Classical Heisenberg spins on the two-layer bcc(110) film, with J₁, J₁′, J₂ and J₃

The infinite two-layer bcc(110) film consists of the integer points (x, y, z) with z = 0 or 1 and x + y + z even, with metric R² = x² + 2y² + 2z². Each site has a classical unit vector S in three dimensions, and H = Σ J Sᵢ·Sⱼ, counting each pair once, with couplings labelled by symmetry class.

class | R² | example | pairs per site
1 | 3 | (0,0,0) to (1,1,0), Δz = 0 | 2
1′ | 3 | (0,0,0) to (1,0,1), Δz = ±1 | 1
2 | 4 | (0,0,0) to (0,1,1), Δz = ±1 | 1
3 | 8 | (0,0,0) to (2,1,1), Δz = ±1 | 2

Bound the ground-state energy per site, E₀, for (J₁, J₁′, J₂, J₃) = (3, 3, −1, 2), (4, 1, 1, −2), (−8, 5, −4, 1) and (−3, 1, 1, −1).

Decimal bounds are rounded outwards (lower ones down, upper ones up). The field that saturates the spins is rounded up, and gaps come from the printed bounds.

The Luttinger–Tisza method relaxes |S| = 1 on every site to ⟨|S|²⟩ = 1 on average. The energy is then a quadratic form in Fourier modes, so E₀ ≥ min λ(k), where λ is the lowest eigenvalue of Λ = ½ Σ J e^(ik·r), summed over the separations r from one sublattice to another. Here k·r = ux + vy, and the sublattices are those of (0,0,0) and (1,0,1). The nonzero upper entries are
Λ₁₁ = Λ₂₂ = 2J₁ cos u cos v
Λ₁₂ = J₁′ cos u + J₂ cos v + 2J₃ cos 2u cos v

Symmetric points of the zone, with some exact eigenvalues, are:
k₁ = (0°, 0°): 2J₁ − J₁′ − J₂ − 2J₃, 2J₁ + J₁′ + J₂ + 2J₃
k₂ = (90°, 90°): 0 (×2)
k₃ = (0°, 180°): J₁′ − 2J₁ − J₂ − 2J₃, J₂ + 2J₃ − 2J₁ − J₁′

For (3, 3, −1, 2), in terms of each class's mean C = ⟨Sᵢ·Sⱼ⟩, the energy per site is E = 6C₁ + 3C₁′ − C₂ + 4C₃ ≥ −14. A squared sum of the spins a, b, c, … of a cluster is never negative, and averaging it over the cluster's symmetry images constrains these means. Brackets give the classes of its pairs. Elaborate squares can do better than simple ones, but are listed only where they match the best bound from λ.
On the rhombus a (0,0,0), b (1,1,0), c (−1,0,1), d (0,1,1) [ab, cd in class 1; ac, bd in 1′; ad in 2; bc in 3], ⟨|a + b + c + d|²⟩ = 4 + 4C₁ + 4C₁′ + 2C₂ + 2C₃, so L₁ = 2 + 2C₁ + 2C₁′ + C₂ + C₃ ≥ 0.
On the triangle a (0,0,0), b (1,1,0), c (−1,0,1) [ab in 1; ac in 1′; bc in 3], L₂ = ⟨|a + b + c|²⟩ = 3 + 2C₁ + 2C₁′ + 2C₃ ≥ 0.
On the tetrahedron a (0,0,0), b (1,1,0), c (1,0,1), d (0,1,1) [ab, cd in 1; ac, bd in 1′; ad, bc in 2], ⟨|c + d − a − b|²⟩ = 4 + 4C₁ − 4C₁′ − 4C₂, so L₃ = 1 + C₁ − C₁′ − C₂ ≥ 0. So E + 31/4 = (1/2)L₁ + (7/4)L₂ + (3/2)L₃ ≥ 0.
In floating point, λ = 0, 0, −6 at the symmetric points. The least found is −7.5313, at k = (124.2°, 0°). A grid of N steps along each reciprocal period misses at most B(2π/N)²/8, where B sums bounds on Λ's second derivatives in those phases. With B = 18, the grids N = 8, 64, 8192 (refined only where needed, in interval arithmetic) have the least λ = −7.3640, −7.5309, −7.5312, and so prove E₀ ≥ −8.8, −7.553, −7.5313.
Coplanar spins at azimuth k·r + φ on the site at r (one φ for each sublattice), with k = (124.2°, 0°), φ = (0°, 0°), all at polar angle 90° (as whenever none is given), have C = (−0.56208, −0.56208, 1, −0.36812) and E ≤ −7.5312. So −7.5313 ≤ E₀ ≤ −7.5312. Relative to the size of the upper bound, the gaps were 86% (bonds), 2.9% (squares) and 0.0013% (Luttinger–Tisza, all from the grid and rounding). The lower bound used only ⟨|S|²⟩ = 1, so it holds for every mode. The uniform mode has eigenvalue 12, so at magnetization M, E ≥ −7.5313 + 19.5313M², and a field h ≥ 39.07, which adds −hM, saturates the spins.

For (4, 1, 1, −2), E = 8C₁ + C₁′ + C₂ − 4C₃ ≥ −14.
On (0,0,0), (1,1,0), (1,0,1) [ab in 1; ac in 1′; bc in 2], ⟨|2a + b + c|²⟩ = 6 + 4C₁ + 4C₁′ + 2C₂, so L₄ = 3 + 2C₁ + 2C₁′ + C₂ ≥ 0.
On the sites of L₂, ⟨|a + 2b − c|²⟩ = 6 + 4C₁ − 2C₁′ − 4C₃, so L₅ = 3 + 2C₁ − C₁′ − 2C₃ ≥ 0. So E + 12 = L₄ + L₅ + 4(1 + C₁) + 2(1 − C₃) ≥ 0.
Here λ = 6, 0, −12 at the symmetric points. The least found is −12, at k₃.
Collinear spins with k = (0°, 180°), φ = (0°, 180°) have C = (−1, −1, 1, 1) and E = −12. So E₀ = −12. The gaps were 17% (bonds) and 0 (squares).

For (−8, 5, −4, 1), E = −16C₁ + 5C₁′ − 4C₂ + 2C₃ ≥ −27.
On the sites of L₂, ⟨|2b + c − a|²⟩ = 6 − 4C₁ − 2C₁′ + 4C₃, so L₆ = 3 − 2C₁ − C₁′ + 2C₃ ≥ 0.
On the sites of L₄, ⟨|3a − 2b + c|²⟩ = 14 − 12C₁ + 6C₁′ − 4C₂, so L₇ = 7 − 6C₁ + 3C₁′ − 2C₂ ≥ 0. So E + 19 = L₆ + 2L₇ + 2(1 − C₁) ≥ 0.
Here λ = −19, 0, 9 at the symmetric points. The least found is −19, at k₁.
Collinear spins with k = (0°, 0°), φ = (0°, 180°) have C = (1, −1, −1, −1) and E = −19. So E₀ = −19. The gaps were 42% (bonds) and 0 (squares).

For (−3, 1, 1, −1), E = −6C₁ + C₁′ + C₂ − 2C₃ ≥ −10.
On the sites of L₁, ⟨|a − b + c − d|²⟩ = 4 − 4C₁ + 4C₁′ − 2C₂ − 2C₃, so L₈ = 2 − 2C₁ + 2C₁′ − C₂ − C₃ ≥ 0.
On the sites of L₂, L₉ = ⟨|a − b + c|²⟩ = 3 − 2C₁ + 2C₁′ − 2C₃ ≥ 0.
On the sites of L₃, ⟨|a − b − c + d|²⟩ = 4 − 4C₁ − 4C₁′ + 4C₂, so L₁₀ = 1 − C₁ − C₁′ + C₂ ≥ 0. So E + 25/4 = (3/2)L₈ + (1/4)L₉ + (5/2)L₁₀ ≥ 0.
Here λ = −6, 0, 4 at the symmetric points. The least found is −6.0625, at k = (29°, 0°). With B = 12, the grids N = 8, 64, 8192 have the least λ = −6, −6.0623, −6.0625, and so prove E₀ ≥ −6.93, −6.077, −6.0626.
Coplanar spins with k = (29°, 0°), φ = (0°, 180°) have C = (0.8746, −0.8746, −1, −0.5299) and E ≤ −6.0624. So −6.0626 ≤ E₀ ≤ −6.0624. The gaps were 65% (bonds), 3.1% (squares) and 0.0033% (Luttinger–Tisza, all from the grid and rounding).